A Delsarte–Yudin test of 17 mutually unbiased bases in dimension 17 as a ground state of 1/r on ℂP¹⁶

N = 289 pure states of a system with 17 levels act as classical particles. Unit vectors x and y have the distance r = √(1 − |⟨x,y⟩|²). The energy E sums 1/r over all 41616 pairs, and E₀ is its minimum. The candidate is 17 of the 18 mutually unbiased bases that are known to exist here.

Bounds are rounded outwards (lower ones down, upper ones up). Unlike other decimals, differences from a bound (also as percentages) use its printed value.

A vector is orthogonal to the 16 others of its basis, and has squared overlap 1/17 with the 272 in other bases.

With t = |⟨x,y⟩|², a pair has f(t) = 1/(1 − t)^(1/2). The zonal polynomials of ℂP¹⁶ are P₁ = (17t − 1)/16, P₂ = (171t² − 36t + 1)/136, P₃ = (1330t³ − 570t² + 57t − 1)/816, … Decimals are calculated from unrounded values, and then rounded.
t | partners n | f | P₁ | P₂ | P₃
0 | 16 | 1 | −1/16 | 1/136 | −1/816
1/17 | 272 | 1.0307764 | 0 | −19/4913 | 200/250563
So E/N = ½ Σ n f = 148.18559. The candidate's structure factors S_k = 1 + Σ n P_k are S₁ = 0, S₂ = 19/289, S₃ = 17650/14739, so it's a 1-design. Any configuration's S_k are sums of squares, and for h = Σ c_k P_k,
2E/N = 289c₀ − h(1) + Σ n (f − h) + Σ_(k≥1) c_k S_k.
A bound needs h ≤ f and c₁, c₂, … ≥ 0.

Interpolating f at its own 0, 1/17, 1/17 gives Newton coefficients 1, 0.52319891, 0.41481797, and h = 1.0320523 + 0.55164984 P₁ + 0.32991371 P₂. It proves E₀/N ≥ 148.1747, and misses the candidate by (c₂S₂)/2 ≈ 0.011.

With S₁ = 0 the 288 partners have the mean t = 1/18, so Jensen's inequality suggests a tangent there. At t = 1/18, f = 1.0289915 and f′ = 0.54476021, so the tangent is h = 1.0307718 + 0.51271549 P₁. The slack f − h = (t − 1/18)² f⁽²⁾(ξ)/2 is nonnegative, like every derivative of f. Hence E₀/N ≥ (289c₀ − h(1))/2 ≈ (289 × 1.0307718 − 1.5434873)/2, and
148.1747 ≤ E₀/N ≤ 148.1856.

These bounds differ by 0.0109, which is 2.4% of the 0.460 saved over random positions. Of the slack, 94.2% comes from t = 0 and 5.8% from t = 1/17.